Rotating before bounding: a cluster–Ising model on a tree of five sites

Each site has a spin ½ with Pauli matrices X, Y, Z, and a string is a product of these. Enclose the lowest eigenvalue E₀ of
  (a) H = −X₁Z₂ − Z₁X₂Z₃Z₄ − Z₂X₃ − 2Z₂X₄Z₅ − 2Z₄X₅ + 3Z₁Z₂ + 3Z₂Z₃ − 2Z₂Z₄ − 2Z₄Z₅
  (b) H = −X₁Z₂ − Z₁X₂Z₃Z₄ − Z₂X₃ − 2Z₂X₄Z₅ − Z₄X₅ + 2Y₁Y₂ + 2Y₂Y₃ + Y₂Y₄ + Y₄Y₅

Bounds, including intermediate ones, are rounded outwards (lower ones down, upper ones up). Percentages come from the rounded numbers as printed.

(a) A sum Σ aP of mutually anticommuting strings squares to Σ a², so it is at least −√(Σ a²). Splitting the terms into such groups,
  3Z₁Z₂ − Z₁X₂Z₃Z₄ ≥ −√(9 + 1) = −√10
  −Z₂X₃ + 3Z₂Z₃ ≥ −√(1 + 9) = −√10
  −2Z₂Z₄ − 2Z₂X₄Z₅ ≥ −√(4 + 4) = −2√2
  −2Z₄X₅ − 2Z₄Z₅ ≥ −√(4 + 4) = −2√2
  −X₁Z₂ ≥ −1
and E₀ ≥ −1 − 4√2 − 2√10 ≥ −12.9815.

A unitary U = exp(iθG/2) keeps the spectrum but changes this bound, so G and θ can be chosen to improve it. A string P that anticommutes with G becomes U†PU = cP + i·sPG, where c = cos θ and s = sin θ. G = Y₁ with c = 0.96, s = 0.28 sends
  −X₁Z₂ → −0.96X₁Z₂ + 0.28Z₁Z₂, −Z₁X₂Z₃Z₄ → −0.96Z₁X₂Z₃Z₄ − 0.28X₁X₂Z₃Z₄, 3Z₁Z₂ → 2.88Z₁Z₂ + 0.84X₁Z₂
and gives H′ = −0.12X₁Z₂ + 3.16Z₁Z₂ − 0.96Z₁X₂Z₃Z₄ − 0.28X₁X₂Z₃Z₄ − Z₂X₃ − 2Z₂X₄Z₅ − 2Z₄X₅ + 3Z₂Z₃ − 2Z₂Z₄ − 2Z₄Z₅.

Grouping again,
  −0.12X₁Z₂ − 0.28X₁X₂Z₃Z₄ ≥ −0.305
  3.16Z₁Z₂ − 0.96Z₁X₂Z₃Z₄ ≥ −3.303
  −Z₂X₃ + 3Z₂Z₃ ≥ −3.163
  −2Z₂Z₄ − 2Z₂X₄Z₅ ≥ −2.829
  −2Z₄X₅ − 2Z₄Z₅ ≥ −2.829
so E₀ ≥ −12.429.

For an upper bound, use the original H and take these blocks side by side (unnormalized, with Z = 1 on ↑):
  6|↑↑⟩ − |↑↓⟩ − |↓↑⟩ on sites 1 and 3, with ⟨X₁⟩ = ⟨X₃⟩ = −6/19, ⟨Z₁⟩ = ⟨Z₃⟩ = 18/19, ⟨Z₁Z₃⟩ = 17/19
  |↓↑↑⟩ + |↓↑↓⟩ − 2|↓↓↑⟩ + 4|↓↓↓⟩ on sites 2, 4 and 5, with ⟨Z₂⟩ = −1, ⟨X₂Z₄⟩ = 0, ⟨Z₂Z₄⟩ = ⟨Z₄X₅⟩ = 9/11, ⟨Z₄Z₅⟩ = ⟨Z₂X₄Z₅⟩ = 6/11
A term's mean is the product of its parts' means in the blocks. This gives ⟨H⟩ = −(−6/19)·(−1) − (−1)·(−6/19) − 2·(6/11) − 2·(9/11) + 3·(18/19)·(−1) + 3·(−1)·(18/19) − 2·(9/11) − 2·(6/11) = −2460/209 ≤ −11.7703.

Hence −12.429 ≤ E₀ ≤ −11.7703, a gap of 5.6% of the trial energy's depth below the spectrum's mean (at 0). Numerically (uncertified) E₀ ≈ −11.9206, so the lower bound has 77% of the slack.

(b) Grouping the terms,
  2Y₁Y₂ − Z₂X₃ ≥ −√(4 + 1) = −√5
  2Y₂Y₃ − 2Z₂X₄Z₅ ≥ −√(4 + 4) = −2√2
  −Z₁X₂Z₃Z₄ + Y₄Y₅ ≥ −√(1 + 1) = −√2
  Y₂Y₄ − Z₄X₅ ≥ −√(1 + 1) = −√2
  −X₁Z₂ ≥ −1
and E₀ ≥ −1 − 4√2 − √5 ≥ −8.8930.

G = Y₁X₂X₄Z₅ with c = 0.6, s = 0.8 sends
  −Z₂X₃ → −0.6Z₂X₃ + 0.8Y₁Y₂X₃X₄Z₅, −2Z₂X₄Z₅ → −1.2Z₂X₄Z₅ + 1.6Y₁Y₂, 2Y₁Y₂ → 1.2Y₁Y₂ + 1.6Z₂X₄Z₅, 2Y₂Y₃ → 1.2Y₂Y₃ + 1.6Y₁Z₂Y₃X₄Z₅
and gives H′ = −X₁Z₂ − Z₁X₂Z₃Z₄ − 0.6Z₂X₃ + 0.8Y₁Y₂X₃X₄Z₅ + 0.4Z₂X₄Z₅ + 2.8Y₁Y₂ − Z₄X₅ + 1.2Y₂Y₃ + 1.6Y₁Z₂Y₃X₄Z₅ + Y₂Y₄ + Y₄Y₅.
G = X₁X₂Y₃ with c = 0.6, s = −0.8 sends
  −X₁Z₂ → −0.6X₁Z₂ − 0.8Y₂Y₃, 0.8Y₁Y₂X₃X₄Z₅ → 0.48Y₁Y₂X₃X₄Z₅ − 0.64Z₁Z₂Z₃X₄Z₅, 0.4Z₂X₄Z₅ → 0.24Z₂X₄Z₅ + 0.32X₁Y₂Y₃X₄Z₅, 1.2Y₂Y₃ → 0.72Y₂Y₃ − 0.96X₁Z₂, Y₂Y₄ → 0.6Y₂Y₄ − 0.8X₁Z₂Y₃Y₄
and gives H″ = −1.56X₁Z₂ − 0.08Y₂Y₃ − Z₁X₂Z₃Z₄ − 0.6Z₂X₃ + 0.48Y₁Y₂X₃X₄Z₅ − 0.64Z₁Z₂Z₃X₄Z₅ + 0.24Z₂X₄Z₅ + 0.32X₁Y₂Y₃X₄Z₅ + 2.8Y₁Y₂ − Z₄X₅ + 1.6Y₁Z₂Y₃X₄Z₅ + 0.6Y₂Y₄ − 0.8X₁Z₂Y₃Y₄ + Y₄Y₅.

Grouping again,
  −1.56X₁Z₂ − 0.64Z₁Z₂Z₃X₄Z₅ + 0.32X₁Y₂Y₃X₄Z₅ ≥ −1.717
  2.8Y₁Y₂ − 0.6Z₂X₃ + 1.6Y₁Z₂Y₃X₄Z₅ ≥ −3.281
  −0.08Y₂Y₃ + 0.24Z₂X₄Z₅ + 0.48Y₁Y₂X₃X₄Z₅ ≥ −0.543
  −Z₁X₂Z₃Z₄ + Y₄Y₅ ≥ −1.415
  0.6Y₂Y₄ − 0.8X₁Z₂Y₃Y₄ − Z₄X₅ ≥ −1.415
so E₀ ≥ −8.371.

For an upper bound, use the original H and start from the state with X₁Z₂ = Z₂X₃ = Z₁X₂Z₃Z₄ = Z₄X₅ = Z₂X₄Z₅ = 1. Apply U in turn for
  G = X₁X₂Y₃, c₁ = 4/5, s₁ = −3/5
  G = Y₁X₂X₃, c₂ = 4/5, s₂ = −3/5
  G = Z₁X₂Z₃X₄Y₅, c₃ = 21/29, s₃ = −20/29
  G = Y₂X₄X₅, c₄ = 12/13, s₄ = −5/13
Only products of the fixed strings have nonzero means in the starting state, so ⟨X₁Z₂⟩ = c₁c₄ = 48/65, ⟨Z₁X₂Z₃Z₄⟩ = c₃ = 21/29, ⟨Z₂X₃⟩ = c₂c₄ = 48/65, ⟨Z₂X₄Z₅⟩ = c₁c₂ = 16/25, ⟨Z₄X₅⟩ = c₄ = 12/13, ⟨Y₁Y₂⟩ = s₂ = −3/5, ⟨Y₂Y₃⟩ = s₁ = −3/5, ⟨Y₂Y₄⟩ = s₄ = −5/13, ⟨Y₄Y₅⟩ = s₃ = −20/29. This gives ⟨H⟩ = −48/65 − 21/29 − 48/65 − 2·(16/25) − 12/13 + 2·(−3/5) + 2·(−3/5) − 5/13 − 20/29 ≤ −7.8784.

Hence −8.371 ≤ E₀ ≤ −7.8784, a gap of 6.3% of the trial energy's depth below the spectrum's mean (at 0). Numerically E₀ ≈ −8.0308, so the lower bound has 69% of the slack.